O(4) quantum rotors on the hexagonal diamond lattice

Each site of the infinite hexagonal diamond lattice (puckered honeycomb layers, joined by axial bonds) has a unit vector n with 4 components, whose squared angular momentum L² has levels l(l + 2). A site has 3 layer bonds and 1 axial bond.
H = ½ Σ L_i² − 8 Σ_layer n_i·n_j − 16 Σ_axial n_i·n_j.
Bound the ground-state energy per site, e.

Bounds are rounded outwards (lower ones down, upper ones up). Gaps come from the printed bounds.

Write the coupling as −20n·γn, where the matrix γ has 0.2 on layer bonds and 0.4 on axial bonds. Then −1 ≤ γ ≤ 1, and dropping L² gives e ≥ −20. Next give each bond the share |γ_ij| of its ends' kinetic energy. Its ground state is rotation invariant, and there it is |γ_ij| times the pendulum L² − 40 cos θ, with cos θ = n_i·n_j, which is tridiagonal on the zonal harmonics C_l, since cos θ C_l = ((l + 2)C_(l+1) + l C_(l−1))/(2l + 2). Its off-diagonal entries are negative, so putting any positive numbers in place of the C_l bounds it by the least ratio of a row's value to its C_l. Successive ratios C_l/C_(l−1) = 0.698, 0.553, 0.442, 0.359, 0.302, 0.324, 1, 1, … give at least −27.92. The shares add up to ½ per site, so e ≥ −13.960.

Completing a square gives L_i² ≥ div F_i − F_i² for any tangent field F_i. For a matrix B = b(γ), let F_i be the part of (Bn)_i tangent to the sphere, and s = n_i·(Bn)_i. Then L_i² ≥ 3(B_ii − s) + s² − (Bn)_i², and s² − 3s ≥ −9/4. What is left of H is a quadratic form in unit vectors, which its extreme eigenvalue bounds, so
e ≥ (3/2) tr b − 9/8 − ½ max(b² + 40γ),
with the trace taken per site and the maximum over −1 ≤ γ ≤ 1. Closed walks, with steps u = 0.2 and v = 0.4, give tr γ² = 3u² + v² = 0.28, tr γ⁴ = 15u⁴ + 12u²v² + v⁴ = 0.1264 and tr γ⁶ = 93u⁶ + 135u⁴v² + 27u²v⁴ + v⁶ = 0.072256, while tr γ = tr γ³ = tr γ⁵ = 0.
b = 4.89 − 4.09γ has tr b = 4.89 and b² + 40γ = 23.9121 − 0.0002γ + 16.7281γ² ≤ 40.641, so e ≥ −14.111.
b = 6.23 − 3.89γ − 1.96γ² has tr b = 5.6812 and b² + 40γ = 38.8129 − 8.4694γ − 9.2895γ² + 15.2488γ³ + 3.8416γ⁴ ≤ 40.145, so e ≥ −12.676.
b = 6.33 − 3.16γ − 1.73γ² − 1.18γ³ has tr b = 5.8456 and b² + 40γ = 40.0689 − 0.0056γ − 11.9162γ² − 4.0052γ³ + 10.4505γ⁴ + 4.0828γ⁵ + 1.3924γ⁶ ≤ 40.069, so e ≥ −12.392.
The spherical model's b = √(40 − 40γ) has tr b ≥ 6.0522 by Gauss quadrature, so e ≥ −12.047, which is the spin-wave energy less 9/8, but for rounding and the error of that quadrature.

From above, independent rotors with |ψ|² = exp(κ cos θ) have ⟨cos θ⟩ = m(κ) = I₂(κ)/I₁(κ) and energy (3/8)κm − 20m². At κ = 12, m = 0.87785 and e ≤ −11.462. If |ψ|² is the distribution of the directions of correlated Gaussian vectors, the bound is only −10.012.

The table collects the lower bounds, by the degree of b. Gaps to −11.462 are relative to the best trial state's zero-point energy, −11.462 + 20 = 8.538.
method | e ≥ | gap | seconds
single bonds | −13.960 | 29% | –
degree 1 | −14.111 | 31% | 0.005
degree 2 | −12.676 | 14% | 0.008
degree 3 | −12.392 | 11% | 0.01
degree 5 | −12.120 | 7.7% | 0.02
degree 8 | −12.065 | 7.1% | 0.08
square root | −12.047 | 6.9% | 0.1
So −12.047 ≤ e ≤ −11.462. Second-order perturbation theory gives −(3/2 × 64 + 1/2 × 256)/12 ≈ −18.667, below the proved floor. Spin waves give −20 + 3/2 × 6.053 ≈ −10.92, above a trial state.

With N components, the coupling scaled as N(N − 1), and the better lower bound's gap relative to the size of the upper bound:
N | factor | e ≥ (bonds) | e ≥ (square root) | e ≤ | state | gap
2 | 1/6 | −2.455 | −2.223 | −2.103 | product | 5.7%
3 | 1/2 | −7.10 | −6.23 | −5.91 | product | 5.4%
5 | 5/3 | −23.05 | −19.71 | −18.77 | product | 5.0%
9 | 6 | −81.65 | −68.71 | −65.59 | product | 4.8%
16 | 20 | −269.95 | −225.13 | −215.85 | Gaussian | 4.3%
32 | 248/3 | −1109.55 | −920.53 | −901.58 | Gaussian | 2.1%